A ring of 15 squares around 1/3 of a flux quantum

· · A · ·
B C D E F
G ○ ○ H I
J K L M ·
· N O · ·

A flux f = 1/3 threads the hole ○, and the lettered unit squares are field-free, with Neumann walls. Bound the lowest eigenvalue λ₁ of the continuum magnetic Laplacian.

Bounds, including those on the difference between two levels, are rounded outwards (lower ones down, upper ones up). Gaps and that difference come from the printed bounds.

For an upper bound, let ψ have constant modulus, and let its phase change only across the strips from the hole to the outside: C and G of length 1; AD, HI, KN and LO of length 2. They add like resistors, to Σ1/length = 4, so λ₁ ≤ (2π/3)²/(15×4) ≤ 0.0732.

From below, split ψ into its means on the squares and a remainder, which costs at least π². That gives 1/λ₁ ≤ 1/a + 1/π², where a is the lowest level of the squares' graph Laplacian, with the phase 2π/3 on JK. Less 0.0299, that matrix has these Gaussian pivots:

square | neighbours | diagonal | pivot
A | D | 0.9701 | 0.970
B | C G | 1.9701 | 1.970
C | B D | 1.9701 | 1.463
D | A C E | 2.9701 | 1.256
E | D F H | 2.9701 | 2.174
F | E I | 1.9701 | 1.510
G | B J | 1.9701 | 1.145
H | E I M | 2.9701 | 2.346
I | F H | 1.9701 | 0.562
J | G K | 1.9701 | 1.045
K | J L N | 2.9701 | 2.013
L | K M O | 2.9701 | 2.473
M | H L | 1.9701 | 0.550
N | K O | 1.9701 | 1.318
O | L N | 1.9701 | 0.00077

All 15 are positive, so a > 0.0299 and λ₁ ≥ 0.0298. On Crouzeix–Raviart triangles of diameter h:

h | edges | Liu's bound | linear Ritz | gap/Ritz | time
1 | 103 | 0.0336 | 0.0445 | 24% | 20 ms
1/2 | 386 | 0.0363 | 0.0407 | 11% | 30 ms
1/4 | 1492 | 0.0375 | 0.0393 | 4.6% | 60 ms
1/8 | 5864 | 0.03803 | 0.03873 | 1.8% | 0.2 s

Given Liu's bound on a higher level, Lehmann–Goerisch with quartic elements encloses two.

f | graph bound | given | λ₁ | λ₂ | strips' bound
1/10 | 0.00275 | λ₃ ≥ 0.41 | 0.003542 to 0.003543 | 0.2627 to 0.2629 | π²/1500 ≤ 0.00658
1/5 | 0.0108 | λ₃ ≥ 0.46 | 0.01408 to 0.01409 | 0.2175 to 0.2176 | π²/375 ≤ 0.0264
3/10 | 0.0243 | λ₃ ≥ 0.513 | 0.03129 to 0.03130 | 0.1720 to 0.1721 | 3π²/500 ≤ 0.0593
1/3 | 0.0298 | λ₃ ≥ 0.529 | 0.03837 to 0.03838 | 0.1577 to 0.1578 | π²/135 ≤ 0.0732
2/5 | 0.0420 | λ₃ ≥ 0.555 | 0.05398 to 0.05399 | 0.1315 to 0.1316 | 4π²/375 ≤ 0.106
9/20 | 0.0512 | λ₃ ≥ 0.569 | 0.06555 to 0.06556 | 0.1155 to 0.1156 | 27π²/2000 ≤ 0.134
1/2 | 0.0563 | λ₃ ≥ 0.574 | 0.07166 to 0.07167 | 0.1078 to 0.1079 | π²/60 ≤ 0.165

At f = 1/2 they avoid crossing by 0.0361 to 0.0363, and the lower quartic state has these probabilities, in percent and uncertified:

   ·    ·  6.0    ·    ·
 0.2  1.8  5.6  9.3 11.2
 0.6    ○    ○ 10.4 11.5
 2.9  5.8  8.6 10.3    ·
   ·  7.3  8.5    ·    ·